# A lower bound from sets of anticommuting Pauli strings: one C–H σ bond and one Ga–C σ bond of the molecule [CH3][Ga]([Cl])[Cl]

The molecule CH₃Cl₂Ga (SMILES [CH3][Ga]([Cl])[Cl], with its heavy atoms numbered from the left). Bond lengths in Å: C–Ga 2.04; C–H6 1.09. We keep 4 electrons in 4 atom-centred combinations of RHF/def2-SVP orbitals, and freeze the other 70. They are 1 = sp(C→H6), 2 = s(H6), 3 = sp(C→Ga), 4 = sp(Ga→C). Only the Coulomb integrals (pp|qq) and the larger exchange integrals (pq|pq) are kept, and the mean field of the others is included in h.

H = Σ h_pq E_pq + ½ Σ (pq|rs) (E_pq E_rs − δ_qr E_ps), where E_pq = a†_p↑ a_q↑ + a†_p↓ a_q↓. It is defined by these rounded integrals, in units of 5 millihartree, with h_pq = h_qp and (pq|rs) = (qp|rs) = (rs|pq). Any others are zero.
h11 = −377, h22 = −295, h33 = −375, h44 = −235, h12 = −79, h13 = −13, h14 = −6, h23 = −6, h24 = −14, h34 = −47
(11|11) = 156, (11|22) = 98, (11|33) = 120, (11|44) = 58, (22|22) = 160, (22|33) = 72, (22|44) = 45, (33|33) = 141, (33|44) = 71, (44|44) = 85
(13|13) = 12

Proved bounds are rounded outwards, and the gaps between them come from the printed numbers. Means, estimates and other approximate numbers below are rounded one at a time, so a list of them can miss its exact total in the last digit, and one that shows as zero may just be small. The bounds and gains that are used to compare choices come from unrounded coefficients, so a proof with rounded ones can differ from them. Choices that are combined are tuned again together, so their gains do not simply add.

The aim is to bound the lowest energy E with two up and two down electrons from below, mainly by using which terms of H anticommute.

## Pauli strings

Give each spin orbital a qubit, and write a string as its 4 up qubits, a dot and its 4 down qubits. The Jordan–Wigner mapping turns an occupation into (1 − Z)/2, and a hop a†_p a_q + a†_q a_p into (XZ…ZX + YZ…ZY)/2, running from p to q. With fixed numbers of up and down electrons, exchanging X and Y in a half that has an even number of each, as all of ours do, leaves a string's mean unchanged, and so does exchanging the two halves, in a ground state that is even or odd under reversing all spins. So we may add up the coefficients of such equivalent strings, and later use whichever of them is convenient. Then E is the mean, in that ground state, of
−688.5 + 29 ZIII·IIII + 47.5 IIZI·IIII + 18.5 IIIZ·IIII + 49 ZZII·IIII + 54 ZIZI·IIII + 29 ZIIZ·IIII + 39 ZIII·ZIII + 49 ZIII·IZII + 60 ZIII·IIZI + 29 ZIII·IIIZ + 36 IZZI·IIII + 22.5 IZIZ·IIII + 40 IZII·IZII + 36 IZII·IIZI + 22.5 IZII·IIIZ + 35.5 IIZZ·IIII + 35.25 IIZI·IIZI + 35.5 IIZI·IIIZ + 21.25 IIIZ·IIIZ − 158 XXII·IIII − 26 XZXI·IIII − 12 XZZX·IIII − 12 IXXI·IIII − 28 IXZX·IIII − 94 IIXX·IIII + 12 XZXI·XZXI

Each string P has P² = 1, so 1 ± P = (1 ± P)²/2 is a square. Bounding every string by itself gives E ≥ −688.5 − 1030.5 = −1719.

## A trial state

H is small enough to diagonalize numerically, so we use the ground state and its energy to choose a short trial state, allowing up to nine configurations and 36 determinants in all. For an upper bound, mix these configurations, where |20↑↓⟩ means a†_1↑ a†_1↓ a†_3↑ a†_4↓ acting on the vacuum, and so on:
φ1 = |↑↓↑↓⟩ − |↑↓↓↑⟩ − |↓↑↑↓⟩ + |↓↑↓↑⟩
φ2 = |20↑↓⟩ − |20↓↑⟩
φ3 = |02↑↓⟩ − |02↓↑⟩
φ4 = |↑↓20⟩ − |↓↑20⟩
φ5 = |2020⟩
φ6 = |0220⟩
φ7 = |↑↓02⟩ − |↓↑02⟩
φ8 = |2002⟩
φ9 = |0202⟩
The determinant |↑↓↑↓⟩ has the energy −377 − 295 − 375 − 235 + 98 + 120 + 58 + 72 + 45 + 71 − 12 = −830. By the Slater–Condon rules, the lower triangle of ⟨φi|H + 830|φj⟩ is
φ1: 24
φ2: −316, 74
φ3: −316, 0, 190
φ4: −188, 0, 0, 38
φ5: 0, −94, 0, −158, 79
φ6: 0, 0, −94, −158, 0, 79
φ7: −188, 0, 0, 0, 0, 0, 154
φ8: 0, −94, 0, 0, 0, 0, −158, 79
φ9: 0, 0, −94, 0, 0, 0, −158, 0, 195
Take ψ = 20 φ1 + 19 φ2 + 14 φ3 + 20 φ4 + 17 φ5 + 16 φ6 + 13 φ7 + 13 φ8 + 8 φ9. Then ⟨ψ|H + 830|ψ⟩ = −946770 and ⟨ψ|ψ⟩ = 4630, so E ≤ −830 − 946770/4630 ≤ −1034.48.

## Using the numbers of electrons

A term c P wastes |c| + c ⟨P⟩, which we work out, like the later slacks and sums of squares, from unrounded means. In ψ, the strings with only Z waste about 586.7, because they can't all take their best signs at once, and the others waste 97.8. But the numbers of electrons are fixed, so
M↑ = ZIII·IIII + IZII·IIII + IIZI·IIII + IIIZ·IIII
is zero. So we can add ½ (M B + B M) for any B, which is the product M B without the pairs of strings that anticommute. Each string in B adds its coefficient to all its products with a single Z, so it can reduce several of them at once. We can also subtract a product (1 ± P)(1 ± P′) of commuting strings, which is a square, and wastes little if one factor nearly vanishes in ψ. We let B have a constant, each single Z and each hop with a nonzero (pq|rr), and allow every product in which P and P′ are single Z, or are ZZ that share a Z. We expect good multiples to cancel the strings whose signs are wrong for ψ, and to leave large ones with the right sign, as the next step will need those. To find the multiples, we don't use ψ, but look ahead, and tune them for a high bound together with sets of anticommuting strings of any size, with a small penalty on the products. We keep those multiples throughout, though others may suit single strings or pairs better. With multiples that were tuned numerically, together with anticommuting sets, adding
M↑ (−18.5 − 22.5 ZIII·IIII − 15.25 IZII·IIII − 21.25 IIZI·IIII − 7.25 IIIZ·IIII − 35.5 IIII·ZIII − 11.5 IIII·IZII − 24.5 IIII·IIZI − 11 IIII·IIIZ)
and subtracting
10.25(1 + ZIII·IIII)(1 + IIZI·IIII) + 3.25(1 − IZII·IIII)(1 − IIII·IZII) + 1.25(1 + IIZI·IIII)(1 + IIII·IIZI) + 2(1 + ZZII·IIII)(1 + ZIII·IZII)
leaves the constant −771.5 and these strings.

| string | coefficient | mean in ψ |
| --- | --- | --- |
| ZIII·IIII | 0.25 | −0.10 |
| IZII·IIII | −12 | 0.10 |
| IIZI·IIII | 16.25 | −0.17 |
| ZZII·IIII | 9.25 | −1.00 |
| ZIIZ·IIII | −0.75 | 0.02 |
| ZIII·ZIII | 3.5 | −0.18 |
| ZIII·IIIZ | −17.5 | 0.02 |
| IZZI·IIII | −0.5 | 0.02 |
| IZII·IZII | 23.25 | −0.18 |
| IIZZ·IIII | 7 | −1.00 |
| IIZI·IIZI | 9.5 | −0.17 |
| IIIZ·IIIZ | 10.25 | −0.17 |
| XXII·IIII | −158 | 0.97 |
| XZXI·IIII | −26 | 0.00 |
| XZZX·IIII | −12 | 0.00 |
| IXXI·IIII | −12 | 0.00 |
| IXZX·IIII | −28 | 0.00 |
| IIXX·IIII | −94 | 0.96 |
| XZXI·XZXI | 12 | 0.00 |

The products waste about 10.0. Now the strings with only Z waste about 81.2 and the others 97.8, and bounding each by itself gives E ≥ −771.5 − 452 = −1223.5.

## Pairs of anticommuting strings

Two strings anticommute when the number of places at which they have different letters, neither of them I, is odd. If all the strings in A = Σ c P anticommute with each other, their cross terms cancel and A² = Σ c². So for any r ≥ √(Σ c²), r + A ≥ (r + A)²/2r ≥ 0, and the whole set costs r in place of Σ |c|. We take r to be that root, rounded up. A small term x that joins a large term z then adds only about x²/2z. So we expect a string whose mean is small to do best with a partner that is large and already has the right sign. A large string can be divided among several sets, and it is best divided in proportion to the sizes of its partners.

Searching numerically through the 65 inequivalent pairs for the best bound, and then dropping any that add little, gives these.

| set | r | slack in ψ |
| --- | --- | --- |
| −12 IZII·IIII − 17.2 XXII·IIII | 20.98 | 3.03 |
| 3.5 ZIII·ZIII − 5 XXII·IIII | 6.11 | 0.60 |
| −17.5 ZIII·IIIZ − 25.1 XXII·IIII | 30.6 | 5.90 |
| 23.25 IZII·IZII − 33.3 XXII·IIII | 40.62 | 3.96 |
| −12.1 XXII·IIII − 8.4 XZZX·IIII | 14.73 | 2.95 |
| −17.2 XXII·IIII − 12 IYYI·IIII | 20.98 | 4.24 |
| 9.25 ZZII·IIII − 6.5 IXZX·IIII | 11.31 | 2.06 |
| −30.9 XXII·IIII − 21.5 IYZY·IIII | 37.65 | 7.58 |
| 10.25 IIIZ·IIIZ − 14.7 IIXX·IIII | 17.93 | 2.03 |
| 16.25 IIZI·IIII − 23.3 IIYY·IIII | 28.41 | 3.29 |
| 9.5 IIZI·IIZI − 13.6 IIYY·IIII | 16.59 | 1.88 |
| −26 XZXI·IIII − 37.3 IIYY·IIII | 45.47 | 9.60 |
| −3.6 IIII·XZZX − 5.1 IIII·IIXX | 6.25 | 1.35 |
| −17.2 XXII·IIII + 12 XZXI·XZXI | 20.98 | 4.24 |

That leaves, outside any set,
0.25 ZIII·IIII − 0.75 ZIIZ·IIII − 0.5 IZZI·IIII + 7 IIZZ·IIII
whose sizes add up to 8.5, with a slack of about 1.46 in ψ.
Hence E ≥ −771.5 − 20.98 − 6.11 − 30.6 − 40.62 − 14.73 − 20.98 − 11.31 − 37.65 − 17.93 − 28.41 − 16.59 − 45.47 − 6.25 − 20.98 − 8.5 = −1098.61.

## Larger sets

The same square shows that the means of anticommuting strings obey the uncertainty relation Σ ⟨P⟩² ≤ 1. The bound above, with its best shares, would be reached if each string had the mean −c/r of its set, or ±1 outside any set. A larger set can help only if those means break the relation. Repeat the numerical search, with sets of any size. Its result includes seven larger sets. The table has the three with the largest r, and for comparison four random sets, cut to their three largest strings. The last column is what each would add alone to the pairs' bound (computed, not proved).

| source | strings | means that reach the bound | their sum of squares | the same sum in ψ | gain |
| --- | --- | --- | --- | --- | --- |
| the search | IZII·IZII, XXII·IIII, IYYI·IIII, IYZY·IIII | −0.57, 0.82, 0.57, 0.57 | 1.65 | 0.98 | 12.8 |
| the search | ZIII·IIIZ, XXII·IIII, XZXI·IIII, XZZX·IIII | 0.57, 0.82, 0.57, 0.57 | 1.65 | 0.95 | 9.8 |
| the search | IIZI·IIII, IXXI·IIII, IIYY·IIII, XZXI·XZXI | −0.57, 0.57, 0.82, −0.57 | 1.65 | 0.95 | 8.8 |
| random | ZZII·IIII, XZXI·IIII, XZZX·IIII | −0.82, 0.57, 0.57 | 1.33 | 1.00 | 2.0 |
| random | ZZII·IIII, IXXI·IIII, IXZX·IIII | −0.82, 0.57, 0.57 | 1.33 | 1.00 | 2.0 |
| random | IZZI·IIII, XXII·IIII, XZXI·XZXI | 1.00, 0.82, −0.57 | 2.00 | 0.95 | 0.5 |
| random | XZZX·IIII, IXZX·IIII, IIXX·IIII | 0.57, 0.57, 0.82 | 1.33 | 0.92 | 2.8 |

In full, that search gives these sets.

| set | r | slack in ψ |
| --- | --- | --- |
| 3.5 ZIII·ZIII − 10.8 XXII·IIII − 3.1 XZXI·IIII − 1.4 XZZX·IIII | 11.86 | 0.71 |
| −17.5 ZIII·IIIZ − 54.1 XXII·IIII − 15.5 XZXI·IIII − 7.1 XZZX·IIII | 59.37 | 6.45 |
| −12 IZII·IIII − 31.7 XXII·IIII − 2.3 IYYI·IIII − 7.4 IYZY·IIII | 34.77 | 2.71 |
| 23.25 IZII·IZII − 61.4 XXII·IIII − 4.6 IYYI·IIII − 14.4 IYZY·IIII | 67.38 | 3.38 |
| 10.25 IIIZ·IIIZ − 3.5 XZZX·IIII − 6.2 IXZX·IIII − 26 IIXX·IIII | 28.85 | 2.08 |
| 9.5 IIZI·IIZI − 7.4 XZXI·IIII − 1.9 IXXI·IIII − 25.4 IIYY·IIII | 28.18 | 2.12 |
| 16.25 IIZI·IIII − 3.2 IXXI·IIII − 42.6 IIYY·IIII + 12 XZXI·XZXI | 47.26 | 3.58 |

That leaves, outside any set,
0.25 ZIII·IIII + 9.25 ZZII·IIII − 0.75 ZIIZ·IIII − 0.5 IZZI·IIII + 7 IIZZ·IIII
whose sizes add up to 17.75, with a slack of about 1.46 in ψ.
Hence E ≥ −771.5 − 11.86 − 59.37 − 34.77 − 67.38 − 28.85 − 28.18 − 47.26 − 17.75 = −1066.92.

## Result

So −1066.92 ≤ E ≤ −1034.48 is proved for this Hamiltonian. The window is 32.44 wide (about 162 millihartree). Diagonalizing in floating point gives E ≈ −1034.86, which isn't part of the proof.

# The same method for one C–H σ bond and one Ga–C σ bond of the molecule [CH3][Ga]([Cl])[Cl] with its C–Ga bond stretched to 2.40 Å

The molecule CH₃Cl₂Ga (SMILES [CH3][Ga]([Cl])[Cl], with its heavy atoms numbered from the left), with its C–Ga bond stretched from 2.04 to 2.40 Å. Bond lengths in Å: C–H6 1.09. We keep 4 electrons in 4 atom-centred combinations of RHF/def2-SVP orbitals, and freeze the other 70. They are 1 = sp(C→H6), 2 = s(H6), 3 = sp(C→Ga), 4 = sp(Ga→C). Only the Coulomb integrals (pp|qq) and the larger exchange integrals (pq|pq) are kept, and the mean field of the others is included in h.

H = Σ h_pq E_pq + ½ Σ (pq|rs) (E_pq E_rs − δ_qr E_ps), where E_pq = a†_p↑ a_q↑ + a†_p↓ a_q↓. It is defined by these rounded integrals, in units of 5 millihartree, with h_pq = h_qp and (pq|rs) = (qp|rs) = (rs|pq). Any others are zero.
h11 = −363, h22 = −288, h33 = −349, h44 = −226, h12 = −79, h13 = −12, h14 = −4, h23 = −4, h24 = −10, h34 = −34
(11|11) = 157, (11|22) = 99, (11|33) = 117, (11|44) = 53, (22|22) = 160, (22|33) = 71, (22|44) = 41, (33|33) = 130, (33|44) = 63, (44|44) = 85
(13|13) = 11

The aim is to bound the lowest energy E with two up and two down electrons from below, mainly by using which terms of H anticommute.

## Pauli strings

Give each spin orbital a qubit, and write a string as its 4 up qubits, a dot and its 4 down qubits. With fixed numbers of up and down electrons, exchanging X and Y in a half that has an even number of each, as all of ours do, leaves a string's mean unchanged, and so does exchanging the two halves, in a ground state that is even or odd under reversing all spins. So we may add up the coefficients of such equivalent strings, and later use whichever of them is convenient. Then E is the mean, in that ground state, of
−654.5 + 21 ZIII·IIII − 3 IZII·IIII + 38.5 IIZI·IIII + 26.5 IIIZ·IIII + 49.5 ZZII·IIII + 53 ZIZI·IIII + 26.5 ZIIZ·IIII + 39.25 ZIII·ZIII + 49.5 ZIII·IZII + 58.5 ZIII·IIZI + 26.5 ZIII·IIIZ + 35.5 IZZI·IIII + 20.5 IZIZ·IIII + 40 IZII·IZII + 35.5 IZII·IIZI + 20.5 IZII·IIIZ + 31.5 IIZZ·IIII + 32.5 IIZI·IIZI + 31.5 IIZI·IIIZ + 21.25 IIIZ·IIIZ − 158 XXII·IIII − 24 XZXI·IIII − 8 XZZX·IIII − 8 IXXI·IIII − 20 IXZX·IIII − 68 IIXX·IIII + 11 XZXI·XZXI

Bounding every string by itself gives E ≥ −654.5 − 957.5 = −1612.

## A trial state

H is small enough to diagonalize numerically, so we use the ground state and its energy to choose a short trial state, allowing up to nine configurations and 36 determinants in all. For an upper bound, mix these configurations, where |20↑↓⟩ means a†_1↑ a†_1↓ a†_3↑ a†_4↓ acting on the vacuum, and so on:
φ1 = |↑↓↑↓⟩ − |↑↓↓↑⟩ − |↓↑↑↓⟩ + |↓↑↓↑⟩
φ2 = |20↑↓⟩ − |20↓↑⟩
φ3 = |02↑↓⟩ − |02↓↑⟩
φ4 = |↑↓20⟩ − |↓↑20⟩
φ5 = |2020⟩
φ6 = |0220⟩
φ7 = |↑↓02⟩ − |↓↑02⟩
φ8 = |2002⟩
φ9 = |0202⟩
The determinant |↑↓↑↓⟩ has the energy −363 − 288 − 349 − 226 + 99 + 117 + 53 + 71 + 41 + 63 − 11 = −793. By the Slater–Condon rules, the lower triangle of ⟨φi|H + 793|φj⟩ is
φ1: 22
φ2: −316, 82
φ3: −316, 0, 178
φ4: −136, 0, 0, 76
φ5: 0, −68, 0, −158, 102
φ6: 0, 0, −68, −158, 0, 93
φ7: −136, 0, 0, 0, 0, 0, 124
φ8: 0, −68, 0, 0, 0, 0, −158, 69
φ9: 0, 0, −68, 0, 0, 0, −158, 0, 174
Take ψ = 20 φ1 + 19 φ2 + 15 φ3 + 16 φ4 + 14 φ5 + 13 φ6 + 13 φ7 + 14 φ8 + 9 φ9. Then ⟨ψ|H + 793|ψ⟩ = −753557 and ⟨ψ|ψ⟩ = 4264, so E ≤ −793 − 753557/4264 ≤ −969.72.

## Using the numbers of electrons

A term c P wastes |c| + c ⟨P⟩, which we work out, like the later slacks and sums of squares, from unrounded means. In ψ, the strings with only Z waste about 564.7, because they can't all take their best signs at once, and the others waste 77.5. But the numbers of electrons are fixed, so
M↑ = ZIII·IIII + IZII·IIII + IIZI·IIII + IIIZ·IIII
is zero. So we can add ½ (M B + B M) for any B, which is the product M B without the pairs of strings that anticommute. With multiples that were tuned numerically, together with anticommuting sets, adding
M↑ (−21 − 32.5 ZIII·IIII − 15 IZII·IIII − 20.5 IIZI·IIII − 5.5 IIIZ·IIII − 35.25 IIII·ZIII − 12.25 IIII·IZII − 23.25 IIII·IIZI − 8.25 IIII·IIIZ)
and subtracting
8.75(1 − IZII·IIII)(1 − IIII·IZII) + 5.5(1 + IIZI·IIII)(1 + IIIZ·IIII) + 2.5(1 + IIZI·IIII)(1 + IIII·IIZI) + 2(1 + ZZII·IIII)(1 + ZIII·IZII)
leaves the constant −746.75 and these strings.

| string | coefficient | mean in ψ |
| --- | --- | --- |
| IZII·IIII | −6.5 | 0.10 |
| IIZI·IIII | 7 | −0.06 |
| ZIIZ·IIII | −11.5 | 0.02 |
| ZIII·ZIII | 4 | −0.15 |
| ZIII·IIIZ | −17 | 0.02 |
| IZII·IZII | 17 | −0.15 |
| IIZI·IIZI | 6.75 | −0.30 |
| IIIZ·IIIZ | 13 | −0.30 |
| XXII·IIII | −158 | 0.98 |
| XZXI·IIII | −24 | 0.00 |
| XZZX·IIII | −8 | 0.00 |
| IXXI·IIII | −8 | 0.00 |
| IXZX·IIII | −20 | 0.00 |
| IIXX·IIII | −68 | 0.95 |
| XZXI·XZXI | 11 | 0.00 |

The products waste about 7.2. Now the strings with only Z waste about 72.0 and the others 77.5, and bounding each by itself gives E ≥ −746.75 − 379.75 = −1126.5.

## Pairs of anticommuting strings

Searching numerically through the 46 inequivalent pairs for the best bound, and then dropping any that add little, gives these.

| set | r | slack in ψ |
| --- | --- | --- |
| −6.5 IZII·IIII − 9.6 XXII·IIII | 11.6 | 1.55 |
| 4 ZIII·ZIII − 5.9 XXII·IIII | 7.13 | 0.75 |
| −17 ZIII·IIIZ − 25 XXII·IIII | 30.24 | 5.37 |
| 17 IZII·IZII − 25 XXII·IIII | 30.24 | 3.19 |
| −35.1 XXII·IIII − 24 XZXI·IIII | 42.53 | 8.11 |
| −11.8 XXII·IIII − 8 IYYI·IIII | 14.26 | 2.69 |
| −29.4 XXII·IIII − 20 IYZY·IIII | 35.56 | 6.73 |
| 13 IIIZ·IIIZ − 19.1 IIXX·IIII | 23.11 | 1.09 |
| 7 IIZI·IIII − 10.3 IIYY·IIII | 12.46 | 2.26 |
| −11.5 ZIIZ·IIII − 16.9 IIYY·IIII | 20.45 | 4.18 |
| 6.75 IIZI·IIZI − 9.9 IIYY·IIII | 11.99 | 0.57 |
| −8 IIII·XZZX − 11.8 IIII·IIXX | 14.26 | 3.07 |
| −16.2 XXII·IIII + 11 XZXI·XZXI | 19.59 | 3.70 |

Hence E ≥ −746.75 − 11.6 − 7.13 − 30.24 − 30.24 − 42.53 − 14.26 − 35.56 − 23.11 − 12.46 − 20.45 − 11.99 − 14.26 − 19.59 = −1020.17.

## Larger sets

Repeat the numerical search, with sets of any size. Its result includes eight larger sets. The table has the three with the largest r, and for comparison four random sets, cut to their three largest strings. The last column is what each would add alone to the pairs' bound (computed, not proved).

| source | strings | means that reach the bound | their sum of squares | the same sum in ψ | gain |
| --- | --- | --- | --- | --- | --- |
| the search | IZII·IZII, XXII·IIII, IYYI·IIII, IYZY·IIII | −0.56, 0.83, 0.56, 0.56 | 1.63 | 0.98 | 9.3 |
| the search | ZIII·IIIZ, XXII·IIII, XZZX·IIII, XZXI·XZXI | 0.56, 0.83, 0.56, −0.56 | 1.63 | 0.96 | 7.7 |
| the search | ZIIZ·IIII, XXII·IIII, XZXI·IIII | 0.56, 0.83, 0.56 | 1.32 | 0.96 | 4.4 |
| random | ZIIZ·IIII, XXII·IIII, XZXI·XZXI | 0.56, 0.83, −0.56 | 1.32 | 0.96 | 3.1 |
| random | ZIII·IIIZ, IIII·XZZX, XZXI·XZXI | 0.56, 0.56, −0.56 | 0.95 | 0.00 | 0.0 |
| random | XXII·IIII, IYYI·IIII, IYZY·IIII | 0.83, 0.56, 0.56 | 1.32 | 0.96 | 3.6 |
| random | XZXI·IIII, IXXI·IIII, IIYY·IIII | 0.56, 0.56, 0.83 | 1.32 | 0.90 | 1.7 |

In full, that search gives these sets.

| set | r | slack in ψ |
| --- | --- | --- |
| −11.5 ZIIZ·IIII − 38.6 XXII·IIII − 12.7 XZXI·IIII | 42.24 | 4.14 |
| 4 ZIII·ZIII − 14.1 XXII·IIII − 4.6 XZXI·IIII − 1.3 XZZX·IIII | 15.42 | 0.99 |
| −6.5 IZII·IIII − 17.1 XXII·IIII − 1.4 IYYI·IIII − 3.7 IYZY·IIII | 18.72 | 1.32 |
| 17 IZII·IZII − 44.9 XXII·IIII − 3.6 IYYI·IIII − 9.5 IYZY·IIII | 49.08 | 2.51 |
| 13 IIIZ·IIIZ − 2.9 XZZX·IIII − 6.8 IXZX·IIII − 31.3 IIXX·IIII | 34.69 | 1.10 |
| 6.75 IIZI·IIZI − 6.7 XZXI·IIII − 1.7 IXXI·IIII − 20.4 IIYY·IIII | 22.58 | 1.21 |
| −17 ZIII·IIIZ − 43.3 XXII·IIII − 3.8 XZZX·IIII + 8 XZXI·XZXI | 47.36 | 4.54 |
| 7 IIZI·IIII − 1.3 IXXI·IIII − 16.3 IIYY·IIII + 3 XZXI·XZXI | 18.04 | 2.15 |

Hence E ≥ −746.75 − 42.24 − 15.42 − 18.72 − 49.08 − 34.69 − 22.58 − 47.36 − 18.04 = −994.88.

## Result

So −994.88 ≤ E ≤ −969.72 is proved for this Hamiltonian. The window is 25.16 wide (about 126 millihartree). Diagonalizing in floating point gives E ≈ −970.06, which isn't part of the proof.

# The same method for one C–H σ bond and one Ga–C σ bond of the molecule [CH3][Ga]([Cl])[Cl] with its C–Ga bond stretched to 2.85 Å

The molecule CH₃Cl₂Ga (SMILES [CH3][Ga]([Cl])[Cl], with its heavy atoms numbered from the left), with its C–Ga bond stretched from 2.04 to 2.85 Å. Bond lengths in Å: C–H6 1.09. We keep 4 electrons in 4 atom-centred combinations of RHF/def2-SVP orbitals, and freeze the other 70. They are 1 = sp(C→H6), 2 = s(H6), 3 = sp(C→Ga), 4 = sp(Ga→C). Only the Coulomb integrals (pp|qq) and the larger exchange integrals (pq|pq) are kept, and the mean field of the others is included in h. Off-diagonal elements of h that are smaller than 20 millihartree are dropped.

H = Σ h_pq E_pq + ½ Σ (pq|rs) (E_pq E_rs − δ_qr E_ps), where E_pq = a†_p↑ a_q↑ + a†_p↓ a_q↓. It is defined by these rounded integrals, in units of 5 millihartree, with h_pq = h_qp and (pq|rs) = (qp|rs) = (rs|pq). Any others are zero.
h11 = −350, h22 = −280, h33 = −325, h44 = −211, h12 = −79, h13 = −10, h24 = −6, h34 = −23
(11|11) = 159, (11|22) = 99, (11|33) = 113, (11|44) = 46, (22|22) = 160, (22|33) = 70, (22|44) = 37, (33|33) = 118, (33|44) = 53, (44|44) = 82
(13|13) = 11

The aim is to bound the lowest energy E with two up and two down electrons from below, mainly by using which terms of H anticommute.

## Pauli strings

Give each spin orbital a qubit, and write a string as its 4 up qubits, a dot and its 4 down qubits. With fixed numbers of up and down electrons, exchanging X and Y in a half that has an even number of each, as all of ours do, leaves a string's mean unchanged, and so does exchanging the two halves, in a ground state that is even or odd under reversing all spins. So we may add up the coefficients of such equivalent strings, and later use whichever of them is convenient. Then E is the mean, in that ground state, of
−623.75 + 18 ZIII·IIII − 6 IZII·IIII + 35.5 IIZI·IIII + 34 IIIZ·IIII + 49.5 ZZII·IIII + 51 ZIZI·IIII + 23 ZIIZ·IIII + 39.75 ZIII·ZIII + 49.5 ZIII·IZII + 56.5 ZIII·IIZI + 23 ZIII·IIIZ + 35 IZZI·IIII + 18.5 IZIZ·IIII + 40 IZII·IZII + 35 IZII·IIZI + 18.5 IZII·IIIZ + 26.5 IIZZ·IIII + 29.5 IIZI·IIZI + 26.5 IIZI·IIIZ + 20.5 IIIZ·IIIZ − 158 XXII·IIII − 20 XZXI·IIII − 12 IXZX·IIII − 46 IIXX·IIII + 11 XZXI·XZXI

Bounding every string by itself gives E ≥ −623.75 − 882.75 = −1506.5.

## A trial state

H is small enough to diagonalize numerically, so we use the ground state and its energy to choose a short trial state, allowing up to nine configurations and 36 determinants in all. For an upper bound, mix these configurations, where |20↑↓⟩ means a†_1↑ a†_1↓ a†_3↑ a†_4↓ acting on the vacuum, and so on:
φ1 = |↑↓↑↓⟩ − |↑↓↓↑⟩ − |↓↑↑↓⟩ + |↓↑↓↑⟩
φ2 = |20↑↓⟩ − |20↓↑⟩
φ3 = |02↑↓⟩ − |02↓↑⟩
φ4 = |↑↓20⟩ − |↓↑20⟩
φ5 = |2020⟩
φ6 = |0220⟩
φ7 = |↑↓02⟩ − |↓↑02⟩
φ8 = |2002⟩
φ9 = |0202⟩
The determinant |↑↓↑↓⟩ has the energy −350 − 280 − 325 − 211 + 99 + 113 + 46 + 70 + 37 + 53 − 11 = −759. By the Slater–Condon rules, the lower triangle of ⟨φi|H + 759|φj⟩ is
φ1: 22
φ2: −316, 84
φ3: −316, 0, 180
φ4: −92, 0, 0, 102
φ5: 0, −46, 0, −158, 116
φ6: 0, 0, −46, −158, 0, 107
φ7: −92, 0, 0, 0, 0, 0, 108
φ8: 0, −46, 0, 0, 0, 0, −158, 62
φ9: 0, 0, −46, 0, 0, 0, −158, 0, 167
Take ψ = 20 φ1 + 19 φ2 + 15 φ3 + 12 φ4 + 10 φ5 + 10 φ6 + 12 φ7 + 13 φ8 + 8 φ9. Then ⟨ψ|H + 759|ψ⟩ = −585266 and ⟨ψ|ψ⟩ = 3781, so E ≤ −759 − 585266/3781 ≤ −913.79.

## Using the numbers of electrons

A term c P wastes |c| + c ⟨P⟩, which we work out, like the later slacks and sums of squares, from unrounded means. In ψ, the strings with only Z waste about 541.1, because they can't all take their best signs at once, and the others waste 51.7. But the numbers of electrons are fixed, so
M↑ = ZIII·IIII + IZII·IIII + IIZI·IIII + IIIZ·IIII
is zero. So we can add ½ (M B + B M) for any B, which is the product M B without the pairs of strings that anticommute. With multiples that were tuned numerically, together with anticommuting sets, adding
M↑ (−20.75 − 25.75 ZIII·IIII − 20.25 IZII·IIII − 14.75 IIZI·IIII + 1.75 IIIZ·IIII − 29.5 IIII·ZIII − 19 IIII·IZII − 27 IIII·IIZI + 0.5 IIII·IIIZ)
and subtracting
2.75(1 − ZIII·IIII)(1 − IZII·IIII) + 11(1 − IZII·IIII)(1 − IIII·IZII) + 13.25(1 + IIZI·IIII)(1 + IIIZ·IIII) + 0.75(1 + IIZI·IIII)(1 + IIII·IIZI) + (1 + ZZII·IIII)(1 + ZIII·IZII)
leaves the constant −711.5 and these strings.

| string | coefficient | mean in ψ |
| --- | --- | --- |
| IZII·IIII | −2 | 0.10 |
| ZZII·IIII | −0.25 | −1.00 |
| ZIZI·IIII | 10.5 | −0.03 |
| ZIIZ·IIII | −1 | 0.03 |
| ZIII·ZIII | 10.25 | −0.15 |
| ZIII·IIIZ | −6 | 0.03 |
| IZII·IZII | 9 | −0.15 |
| IZII·IIZI | −11 | 0.03 |
| IIZZ·IIII | 0.25 | −1.00 |
| IIZI·IIZI | 1.75 | −0.47 |
| IIIZ·IIIZ | 21 | −0.47 |
| XXII·IIII | −158 | 0.98 |
| XZXI·IIII | −20 | 0.00 |
| IXZX·IIII | −12 | 0.00 |
| IIXX·IIII | −46 | 0.88 |
| XZXI·XZXI | 11 | 0.00 |

The products waste about 7.6. Now the strings with only Z waste about 58.5 and the others 51.7, and bounding each by itself gives E ≥ −711.5 − 320 = −1031.5.

## Pairs of anticommuting strings

Searching numerically through the 39 inequivalent pairs for the best bound, and then dropping any that add little, gives these.

| set | r | slack in ψ |
| --- | --- | --- |
| −2 IZII·IIII − 3.4 XXII·IIII | 3.95 | 0.42 |
| 10.5 ZIZI·IIII − 18.1 XXII·IIII | 20.93 | 2.91 |
| 10.25 ZIII·ZIII − 17.7 XXII·IIII | 20.46 | 1.57 |
| −6 ZIII·IIIZ − 10.3 XXII·IIII | 11.93 | 1.67 |
| 9 IZII·IZII − 15.5 XXII·IIII | 17.93 | 1.39 |
| −11 IZII·IIZI − 18.9 XXII·IIII | 21.87 | 3.05 |
| −34.5 XXII·IIII − 20 XZXI·IIII | 39.88 | 6.08 |
| −20.7 XXII·IIII − 12 IYZY·IIII | 23.93 | 3.65 |
| 21 IIIZ·IIIZ − 42.5 IIXX·IIII | 47.41 | 0.14 |
| 1.75 IIZI·IIZI − 3.5 IIYY·IIII | 3.92 | 0.02 |
| −18.9 XXII·IIII + 11 XZXI·XZXI | 21.87 | 3.35 |

That leaves, outside any set,
−0.25 ZZII·IIII − ZIIZ·IIII + 0.25 IIZZ·IIII
whose sizes add up to 1.5, with a slack of about 1.47 in ψ.
Hence E ≥ −711.5 − 3.95 − 20.93 − 20.46 − 11.93 − 17.93 − 21.87 − 39.88 − 23.93 − 47.41 − 3.92 − 21.87 − 1.5 = −947.08.

## Larger sets

Repeat the numerical search, with sets of any size. Its result includes seven larger sets. The table has the three with the largest r, and for comparison four random sets, cut to their three largest strings. The last column is what each would add alone to the pairs' bound (computed, not proved).

| source | strings | means that reach the bound | their sum of squares | the same sum in ψ | gain |
| --- | --- | --- | --- | --- | --- |
| the search | IIIZ·IIIZ, IXZX·IIII, IIXX·IIII | −0.44, 0.50, 0.90 | 1.25 | 0.99 | 4.2 |
| the search | ZIII·ZIII, XXII·IIII, XZXI·IIII | −0.50, 0.86, 0.50 | 1.25 | 0.98 | 3.8 |
| the search | IZII·IIZI, XXII·IIII, XZXI·XZXI | 0.50, 0.86, −0.50 | 1.25 | 0.96 | 3.1 |
| random | IZII·IIII, XXII·IIII, IYZY·IIII | 0.50, 0.86, 0.50 | 1.25 | 0.97 | 0.9 |
| random | ZIIZ·IIII, XXII·IIII, XZXI·IIII | 1.00, 0.86, 0.50 | 2.00 | 0.96 | 1.0 |
| random | ZIIZ·IIII, XXII·IIII, IYZY·IIII | 1.00, 0.86, 0.50 | 2.00 | 0.96 | 1.0 |
| random | ZIII·IIIZ, IIII·IXZX, IIII·IIXX | 0.50, 0.50, 0.90 | 1.31 | 0.78 | 1.5 |

In full, that search gives these sets.

| set | r | slack in ψ |
| --- | --- | --- |
| 10.5 ZIZI·IIII − 26.4 XXII·IIII | 28.42 | 2.27 |
| 10.25 ZIII·ZIII − 39.2 XXII·IIII − 11.8 XZXI·IIII | 42.21 | 2.26 |
| −6 ZIII·IIIZ − 23 XXII·IIII − 6.9 XZXI·IIII | 24.76 | 2.06 |
| −2 IZII·IIII − 5.5 XXII·IIII − 0.9 IYZY·IIII | 5.93 | 0.34 |
| 9 IZII·IZII − 24.8 XXII·IIII − 4 IYZY·IIII | 26.69 | 1.04 |
| 21 IIIZ·IIIZ − 7.1 IXZX·IIII − 41.9 IIXX·IIII | 47.41 | 0.67 |
| 1.75 IIZI·IIZI − 1.3 XZXI·IIII − 4.1 IIYY·IIII | 4.65 | 0.22 |
| −11 IZII·IIZI − 39.1 XXII·IIII + 11 XZXI·XZXI | 42.09 | 3.48 |

That leaves, outside any set,
−0.25 ZZII·IIII − ZIIZ·IIII + 0.25 IIZZ·IIII
whose sizes add up to 1.5, with a slack of about 1.47 in ψ.
Hence E ≥ −711.5 − 28.42 − 42.21 − 24.76 − 5.93 − 26.69 − 47.41 − 4.65 − 42.09 − 1.5 = −935.16.

## Result

So −935.16 ≤ E ≤ −913.79 is proved for this Hamiltonian. The window is 21.37 wide (about 107 millihartree). Diagonalizing in floating point gives E ≈ −914.32, which isn't part of the proof.